Temple's inequality for the spin-1/2 XXZ model on a graph of six sites and eight bonds

The bonds ⟨ij⟩ are 1–2, 2–3, 2–4, 3–4, 3–5, 4–5, 4–6, 5–6. H = Σ J [Δ SᵢᶻSⱼᶻ − SᵢˣSⱼˣ − SᵢʸSⱼʸ], in the sector whose total Sᶻ is N below its maximum. Enclose the lowest eigenvalue E₀ for
  (a) N = 3; J = 8 on 2–4, 4–6, 4 on 1–2, 3–5, 5–6 and 16 elsewhere; Δ = 1/2
  (b) N = 3; J = 4 on 1–2, 5–6, 16 on 3–5, 4–5 and 8 elsewhere; Δ = 1

Bounds on energies and overlaps are rounded outwards (lower ones down, upper ones up). Percentages come from the rounded numbers as printed.

(a) No off-diagonal element is positive, so by Perron–Frobenius some ground state is nonnegative and has every symmetry. Up to flipping all spins, the amplitudes (with their weights) are ψ₁ on ↓↓↓↑↑↑ (2), ψ₂ on ↓↓↑↓↑↑ (2), ψ₃ on ↓↓↑↑↓↑ (2), ψ₄ on ↓↓↑↑↑↓ (2), ψ₅ on ↓↑↓↓↑↑ (2), ψ₆ on ↓↑↓↑↓↑ (2), ψ₇ on ↓↑↓↑↑↓ (2), ψ₈ on ↓↑↑↓↓↑ (2), ψ₉ on ↓↑↑↓↑↓ (2), ψ₁₀ on ↓↑↑↑↓↓ (2). The weight w counts the configurations that share an amplitude. H is symmetric for the squared norm Σ wψ², and ⟨H⟩ = Σ wψ(Hψ)/Σ wψ². On the amplitudes, H acts as
  (Hψ)₁ = (5/2)ψ₁ − 8ψ₂ − 2ψ₃ − 4ψ₅
  (Hψ)₂ = −8ψ₁ − (9/2)ψ₂ − 8ψ₃ − 4ψ₄ − 8ψ₅
  (Hψ)₃ = −2ψ₁ − 8ψ₂ − (5/2)ψ₃ − 2ψ₄ − 8ψ₆ − 4ψ₈
  (Hψ)₄ = −4ψ₂ − 2ψ₃ + (1/2)ψ₄ − 8ψ₇ − 4ψ₉
  (Hψ)₅ = −4ψ₁ − 8ψ₂ − (9/2)ψ₅ − 8ψ₆ − 4ψ₇ − 2ψ₈ − 2ψ₁₀
  (Hψ)₆ = −8ψ₃ − 8ψ₅ − (9/2)ψ₆ − 2ψ₇ − 8ψ₈ − 2ψ₉
  (Hψ)₇ = −8ψ₄ − 4ψ₅ − 2ψ₆ − (7/2)ψ₇ − 2ψ₈ − 8ψ₉ − 2ψ₁₀
  (Hψ)₈ = −4ψ₃ − 2ψ₅ − 8ψ₆ − 2ψ₇ − (3/2)ψ₈ − 2ψ₉ − 4ψ₁₀
  (Hψ)₉ = −4ψ₄ − 2ψ₆ − 8ψ₇ − 2ψ₈ − (5/2)ψ₉ − 8ψ₁₀
  (Hψ)₁₀ = −2ψ₅ − 2ψ₇ − 4ψ₈ − 8ψ₉ + (3/2)ψ₁₀

Delete row and column 6. What is left maps (3, 5, 3, 3, 4, 4, 2, 3, 2) to (−109/2, −229/2, −135/2, −137/2, −94, −86, −45, −143/2, −45), so none of its levels is below the smallest entry-by-entry ratio of the second vector to the first (Barta). By interlacing, the second level of these equations is at least β = −143/6. Then ⟨(H − E₀)(H − β)⟩ ≥ 0 gives E₀ ≥ ⟨H⟩ − σ²/(β − ⟨H⟩), for a state of variance σ² with ⟨H⟩ < β (Temple), while E₀ ≤ ⟨H⟩.

ψ = (2, 4, 3, 2, 4, 4, 3, 3, 2, 2) has Hψ = (−49, −98, −183/2, −53, −112, −108, −153/2, −149/2, −67, −39), and
  ⟨ψ|ψ⟩ = 8 + 32 + 18 + 8 + 32 + 32 + 18 + 18 + 8 + 8 = 182
  ⟨ψ|Hψ⟩ = −196 − 784 − 549 − 212 − 896 − 864 − 459 − 447 − 268 − 156 = −4831
  ⟨Hψ|Hψ⟩ = 4802 + 19208 + 33489/2 + 5618 + 25088 + 23328 + 23409/2 + 22201/2 + 8978 + 3042 = 259227/2
So ⟨H⟩ = −4831/182 ≤ −26.5439 and σ² = (259227/2)/182 − (4831/182)² ≈ 7.5805. In terms of the three sums, Temple's bound is (β⟨ψ|Hψ⟩ − ⟨Hψ|Hψ⟩)/(β⟨ψ|ψ⟩ − ⟨ψ|Hψ⟩), so E₀ ≥ [−(143/6)·(−4831) − 259227/2]/[−(143/6)·182 + 4831] = −5428/185 ≥ −29.3406.

ψ = (7, 14, 13, 8, 16, 16, 11, 11, 9, 6) has Hψ = (−369/2, −383, −693/2, −202, −418, −432, −609/2, −585/2, −489/2, −161), and
  ⟨ψ|ψ⟩ = 98 + 392 + 338 + 128 + 512 + 512 + 242 + 242 + 162 + 72 = 2698
  ⟨ψ|Hψ⟩ = −2583 − 10724 − 9009 − 3232 − 13376 − 13824 − 6699 − 6435 − 4401 − 1932 = −72215
  ⟨Hψ|Hψ⟩ = 136161/2 + 293378 + 480249/2 + 81608 + 349448 + 373248 + 370881/2 + 342225/2 + 239121/2 + 51842 = 3867685/2
So ⟨H⟩ = −72215/2698 ≤ −26.7661 and σ² = (3867685/2)/2698 − (72215/2698)² ≈ 0.3436. Then E₀ ≥ [−(143/6)·(−72215) − 3867685/2]/[−(143/6)·2698 + 72215] ≥ −26.8833. This state's squared overlap with the ground state is at least (β − ⟨H⟩)/(β − E₀) (Eckart), and so by the lower bound at least 0.961.

Hence −26.8833 ≤ E₀ ≤ −26.7661, a gap of 0.53% of the trial energy's depth below the best unsymmetrized configuration (at −9/2). Numerically (uncertified) E₀ ≈ −26.7761, so the lower bound has 91% of the slack.

(b) Now
  (Hψ)₁ = 2ψ₁ − 4ψ₂ − 8ψ₃ − 4ψ₅
  (Hψ)₂ = −4ψ₁ − 2ψ₂ − 8ψ₃ − 4ψ₄ − 4ψ₅
  (Hψ)₃ = −8ψ₁ − 8ψ₂ − 8ψ₃ − 2ψ₄ − 4ψ₆ − 4ψ₈
  (Hψ)₄ = −4ψ₂ − 2ψ₃ + 4ψ₄ − 4ψ₇ − 4ψ₉
  (Hψ)₅ = −4ψ₁ − 4ψ₂ − 12ψ₅ − 8ψ₆ − 4ψ₇ − 8ψ₈ − 2ψ₁₀
  (Hψ)₆ = −4ψ₃ − 8ψ₅ − 2ψ₆ − 2ψ₇ − 4ψ₈ − 2ψ₉
  (Hψ)₇ = −4ψ₄ − 4ψ₅ − 2ψ₆ − 6ψ₇ − 2ψ₈ − 4ψ₉ − 8ψ₁₀
  (Hψ)₈ = −4ψ₃ − 8ψ₅ − 4ψ₆ − 2ψ₇ − 6ψ₈ − 2ψ₉ − 4ψ₁₀
  (Hψ)₉ = −4ψ₄ − 2ψ₆ − 4ψ₇ − 2ψ₈ − 2ψ₉ − 8ψ₁₀
  (Hψ)₁₀ = −2ψ₅ − 8ψ₇ − 4ψ₈ − 8ψ₉ − 4ψ₁₀

Delete row and column 5. What is left maps (2, 3, 4, 2, 2, 3, 3, 3, 3) to (−40, −54, −96, −36, −44, −72, −66, −60, −72), so β = −24.

ψ = (1, 2, 2, 1, 4, 2, 2, 3, 1, 2) has Hψ = (−38, −44, −62, −20, −112, −62, −62, −80, −40, −52), and
  ⟨ψ|ψ⟩ = 2 + 8 + 8 + 2 + 32 + 8 + 8 + 18 + 2 + 8 = 96
  ⟨ψ|Hψ⟩ = −76 − 176 − 248 − 40 − 896 − 248 − 248 − 480 − 80 − 208 = −2700
  ⟨Hψ|Hψ⟩ = 2888 + 3872 + 7688 + 800 + 25088 + 7688 + 7688 + 12800 + 3200 + 5408 = 77120
So ⟨H⟩ = −2700/96 = −225/8 = −28.125 and σ² = 77120/96 − (2700/96)² ≈ 12.3177. Then E₀ ≥ [−24·(−2700) − 77120]/[−24·96 + 2700] = −280/9 ≥ −31.1112.

ψ = (5, 6, 9, 3, 16, 9, 9, 12, 6, 8) has Hψ = (−150, −180, −250, −90, −456, −260, −260, −334, −166, −232), and
  ⟨ψ|ψ⟩ = 50 + 72 + 162 + 18 + 512 + 162 + 162 + 288 + 72 + 128 = 1626
  ⟨ψ|Hψ⟩ = −1500 − 2160 − 4500 − 540 − 14592 − 4680 − 4680 − 8016 − 1992 − 3712 = −46372
  ⟨Hψ|Hψ⟩ = 45000 + 64800 + 125000 + 16200 + 415872 + 135200 + 135200 + 223112 + 55112 + 107648 = 1323144
So ⟨H⟩ = −46372/1626 ≤ −28.5190 and σ² = 1323144/1626 − (46372/1626)² ≈ 0.4046. Then E₀ ≥ [−24·(−46372) − 1323144]/[−24·1626 + 46372] ≥ −28.6087. This state's squared overlap with the ground state is at least 0.980.

Hence −28.6087 ≤ E₀ ≤ −28.5190, a gap of 0.54% of the trial energy's depth below the best unsymmetrized configuration (at −12). Numerically E₀ ≈ −28.5332, so the lower bound has 84% of the slack.